The Hartree–Fock weight in SiH₂F⁻, from energy moments

SiH₂F⁻ has the mirror plane yz, with z pointing from Si to F and the SiH₂ bisector tilted by ω from −z towards +y. It has Si–H = 1.58 Å, Si–F = 1.72 Å, ∠HSiH = 90° and ω = 78°. Ĥ is the Coulomb Hamiltonian of 14 electrons (12 more are frozen) in 10 orbitals: 6a′² 7a′² 8a′² 2a″² 9a′² 3a″² 10a′² of Hartree–Fock (RHF) in aug-cc-pVDZ, and the 3 virtual combinations closest to the STO-3G space. Its rounded integrals define a finite-basis problem, not the continuum one. Energies are in mEh, with totals counted from E(RHF) = −389.571 Eh. The Fock levels are 6a′ −1330 (93% on F), 7a′ −509 (57% on F), 8a′ −417 (91% on F), 2a″ −415 (93% on F), 9a′ −358, 3a″ −213 (69% on H), 10a′ −80 (81% on Si), 11a′ 585 (84% on Si), 4a″ 612 (68% on Si) and 12a′ 722 (60% on Si). Percentages are uncertified weights of orbitals on sets of like atoms and, below, of vectors in excitations i → a of the RHF determinant (only the largest are listed).

ψ is the lowest of 2528 ¹A′ states (in Cs), with energy E₀. Bound w = |⟨Φ|ψ⟩|², for the RHF determinant Φ, from its Lanczos coefficients a_k (diagonal) and b_k, which encode its energy moments, and a sharp floor under the second level. Bounds are rounded outwards. Widths are taken from the printed bounds; other table entries, intermediate steps and diagnostics use unrounded values.

As exceptions, (V/D)², the share of the variance and the share of the slack come from the printed numbers.

The second ¹A′ level (93% 10a′ → 11a′), rounded down, is β = 347. A verified Cholesky factorization of Ĥ − β plus a rank-one term proves that only ψ lies below it (this step needs the whole matrix, and is not timed below). So w is Φ's whole weight below 347. These are the heaviest excitations in ψ, each with the norm V and mean energy D of its part of ĤΦ, and the first-order weight (V/D)² (all uncertified):
excitation | coupling V | energy D | (V/D)² | weight in ψ
3a″² → 4a″² | 64 | 1142 | 0.0031 | 0.0032
9a′ 3a″ → 4a″ 12a′ | 70 | 1425 | 0.0024 | 0.0032
3a″ 10a′ → 4a″ 12a′ | 54 | 1087 | 0.0025 | 0.0028
10a′² → 4a″² | 45 | 915 | 0.0024 | 0.0020
3a″² → 12a′² | 57 | 1272 | 0.0020 | 0.0019

Their V² make up 33% of the variance, b₁² = 228.68². With a₁ = 0, Cantelli's inequality gives w ≥ 347²/(347² + 228.68²) ≈ 0.697. Next, a₂ = 1622.21, so the Ritz values are 811.105 ∓ √(811.105² + 228.68²) = −31.62 and 1653.83. As E₀ is below the first, averaging (Ĥ − 1653.83)² in Φ gives w ≤ (228.68² + 1653.83²)/1685.45² ≈ 0.982 (Gauss). For the other side, the pivots of the Lanczos matrix minus β start from d₁ = −347, with d₂ = 1622.21 − 347 + 228.68²/347 = 1425.9. Closing the chain with a* = β + b₂²/d₂ = 347 + 756.45²/1425.9 = 748.3 makes β an eigenvalue, with the levels −54.3, 347 and 2077.8 (Gauss–Radau) and the lowest eigenvector (1, −0.2373, 0.2237). No spectrum with these moments has less weight below β (Chebyshev–Markov–Stieltjes), so w ≥ 1/(1 + 0.2373² + 0.2237²) ≈ 0.903.

Repeating this for 10 steps (80 ms to find a_k and b_k), the lowest levels also enclose E₀ (Lehmann, Ritz). The last column uses the uncertified w = 0.97184:
k | a_k | b_k | d_k | a* | E₀ ≥ | E₀ ≤ | w ≥ | w ≤ | width/(1 − w)
1 | 0 | 229 | −347 | 196 | −150.8 | 0 | 0.697 | 1 | 11
2 | 1622 | 756 | 1426 | 748 | −54.3 | −31.6 | 0.903 | 0.982 | 2.8
3 | 2923 | 1207 | 2175 | 1017 | −40.2 | −35.7 | 0.955 | 0.975 | 0.71
4 | 3996 | 2161 | 2979 | 1914 | −37.8 | −36.3 | 0.9658 | 0.9732 | 0.26
5 | 5299 | 2725 | 3384 | 2542 | −37.15 | −36.57 | 0.9692 | 0.9725 | 0.12
6 | 6845 | 3233 | 4304 | 2775 | −36.89 | −36.65 | 0.9706 | 0.9722 | 0.057
7 | 7841 | 3890 | 5066 | 3334 | −36.788 | −36.687 | 0.97132 | 0.97202 | 0.025
8 | 7568 | 3585 | 4235 | 3382 | −36.750 | −36.703 | 0.97159 | 0.97195 | 0.013
9 | 7622 | 3638 | 4240 | 3468 | −36.733 | −36.710 | 0.97171 | 0.97190 | 0.0067
10 | 7785 | 3638 | 4317 | 3413 | −36.726 | −36.714 | 0.971778 | 0.971874 | 0.0034

At k = 3, 84% of the slack is in the lower bound, whose spectrum puts 0.026 at 347. The true second level has 1.7×10⁻⁶, and the heaviest excited levels have 0.0027 at 948 (21% 3a″² → 4a″²), 0.0016 at 1165 (14% 3a″² → 12a′²) and 0.0018 at 1217 (38% 9a′ 3a″ → 4a″ 12a′), uncertified. Lowering β to 155 or 40 would leave w ≥ 0.912 or 0.708. Knowing E₀ = −36.72 would give Eckart's w ≥ 347/383.72 ≈ 0.904, and Gordon's w ≤ 1/(1 + (36.72/228.68)²) ≈ 0.975, and then [0.962, 0.973] at k = 2, [0.9700, 0.9721] at k = 3 and [0.97125, 0.97194] at k = 4.

Varying Si–F, with new orbitals each time:
Si–F | b₁ | a₂ | b₂ | β | w ≥ (Cantelli) | w at k = 2 | w later | heaviest excitation
1.50 Å | 233 | 1874 | 931 | 411 | 0.757 | [0.918, 0.986] | [0.9731, 0.9761] at k = 5 | 0.29% 3a″² → 4a″²
1.72 Å | 229 | 1622 | 756 | 347 | 0.697 | [0.903, 0.982] | [0.9692, 0.9725] at k = 5 | 0.32% 3a″² → 4a″²
2.00 Å | 219 | 1401 | 598 | 262 | 0.588 | [0.881, 0.978] | [0.9646, 0.9690] at k = 5 | 0.35% 3a″² → 4a″²
2.30 Å | 209 | 1272 | 487 | 203 | 0.485 | [0.866, 0.975] | [0.9642, 0.9670] at k = 6 | 0.38% 3a″ 10a′ → 4a″ 12a′
2.80 Å | 201 | 1176 | 397 | 158 | 0.382 | [0.855, 0.974] | [0.9617, 0.9646] at k = 6 | 0.46% 10a′² → 11a′²

So w falls at each step up to 2.00 Å.